The magnetization curve of the spin-(5/2, ½, ½) Heisenberg diamond chain

Each cell n ∈ ℤ has spins aₙ, bₙ and cₙ of lengths 5/2, ½ and ½ (ħ = 1), and

H = H₀ − h Sᶻ_total, with H₀ = Σₙ [aₙ·bₙ + aₙ·cₙ + bₙ·aₙ₊₁ + cₙ·aₙ₊₁ + 0.25 bₙ·cₙ].

Bound M, the ground state's Sᶻ per cell, for h ≥ 0.

Bounds on energies, M and h are rounded outwards (lower ones down, upper ones up). Widths come from the printed bounds.

Let e(h) be the ground-state energy per cell. At h = 3, the translates of

K = a₂·b₂ + a₂·c₂ + b₁·a₂ + c₁·a₂ + 0.125 b₁·c₁ + 0.125 b₂·c₂ − 3 aᶻ₂ − 1.5 bᶻ₁ − 1.5 bᶻ₂ − 1.5 cᶻ₁ − 1.5 cᶻ₂

add up to H. The lowest sectors of K begin at −10.541 for total Sᶻ = ½ (16 states), −10.286 for 3/2 (15), −9.465 for 5/2 (11) and −7.887 for 7/2 (5). So e(3) ≥ −10.541.

Below, L ≤ e comes in the same way from clusters of up to eight spins, with optimized weights. These are separate certificates, which are not printed, and L(3) = −10.37 improves on the bound from K. A matrix-product state with ⟨H₀⟩ ≤ ε and magnetization m (both rounded safely) gives e ≤ U = ε − hm, rounded up. Reversing all spins shows that M ≥ 0 for h > 0. A ground state at h is a trial state at h′, so (h′ − h)M ≤ U(h) − L(h′), and the best h′ on each side gives the last column. A cluster certificate proves M = 3.5 for h > 7.001.

h | ε | m | U | L | proved M
0 | −5.8507 | 1.5 | −5.8507 | −5.893 | within ±1.51
0.6 | −5.8507 | 1.5 | −6.7507 | −6.768 | 1.429 to 1.509
1.2 | −5.8507 | 1.5 | −7.6507 | −7.667 | 1.471 to 1.511
1.8 | −5.8507 | 1.5 | −8.5507 | −8.569 | 1.485 to 1.517
2.4 | −5.8507 | 1.5 | −9.4507 | −9.47 | 1.490 to 1.527
3 | −5.8507 | 1.5 | −10.3507 | −10.37 | 1.492 to 1.553
3.6 | −5.8507 | 1.5 | −11.2507 | −11.282 | 1.49 to 1.77
4.2 | −4.6003 | 1.8164 | −12.2291 | −12.307 | 1.57 to 2.13
4.8 | −3.1433 | 2.1402 | −13.4162 | −13.502 | 1.84 to 2.45
5.4 | −1.4898 | 2.4644 | −14.7975 | −14.882 | 2.15 to 2.74
6 | 0.3208 | 2.7816 | −16.3688 | −16.441 | 2.47 to 3.03
6.6 | 2.4043 | 3.1122 | −18.1362 | −18.186 | 2.82 to 3.34
7.2 | 5.0625 | 3.5 | −20.1375 | −20.1375 | 3.5

The trial energy −5.8507 − 1.5h exceeds L(0) by at most 0.0423 and L(3.6) by at most 0.0313, so 1.5 − 0.0423/h ≤ M ≤ 1.5 + 0.0313/(3.6 − h) in between. For 0.9 ≤ h ≤ 2.7, this keeps M within 1.453 to 1.535, where 3/2 is 3/7 of saturation. The trial state at h = 0 has, averaged over n, ⟨aᶻₙ⟩ = 2.304, ⟨bᶻₙ⟩ = −0.402, ⟨cᶻₙ⟩ = −0.402, ⟨aₙ·bₙ⟩ = −1.478, ⟨aₙ·cₙ⟩ = −1.478, ⟨bₙ·aₙ₊₁⟩ = −1.478, ⟨cₙ·aₙ₊₁⟩ = −1.478 and ⟨bₙ·cₙ⟩ = 0.250.

At h = 1.8, the rows 0.6 and 3 give (−6.768 + 8.5507)/1.2 ≤ M ≤ (−8.5507 + 10.37)/1.2. That interval depends on the cluster (a run of sites in the order a₁, b₁, c₁, a₂, …) as follows.

best of up to three clusters of each length, by the sum of both L | L(0.6) | L(3) | M(1.8) | width, as a part of saturation | time
a₁…a₂ | −6.902 | −10.859 | 1.37 to 1.93 | 16% | 0.09 s
a₁…b₂ | −6.874 | −10.702 | 1.39 to 1.80 | 12% | 0.2 s
a₁…c₂ | −6.838 | −10.441 | 1.42 to 1.58 | 4.6% | 0.5 s
a₁…a₃ | −6.768 | −10.388 | 1.485 to 1.532 | 1.3% | 1 s
first table (up to 8 spins) | −6.768 | −10.37 | 1.485 to 1.517 | 0.91% | 0.7 s

The rounded table can't prove an exactly flat plateau, but it limits how wide one can be. A state of magnetization M has ⟨H₀⟩ ≥ L + hM for every row of the first table. To be a ground state it must lie at or below every trial energy, which is possible only between the fields listed here for chosen values of M.

M | ⟨H₀⟩ ≥ | lowest h | highest h
1/2 | −5.893 | 0 | (−5.8507 + 5.893)/(1.5 − 0.5) ≤ 0.05
3/2 | −5.867 | 0 | (−4.6003 + 5.867)/(1.8164 − 1.5) ≤ 4.01
5/2 | −1.382 | (−1.382 + 3.1433)/(2.5 − 2.1402) ≥ 4.89 | (0.3208 + 1.382)/(2.7816 − 2.5) ≤ 6.05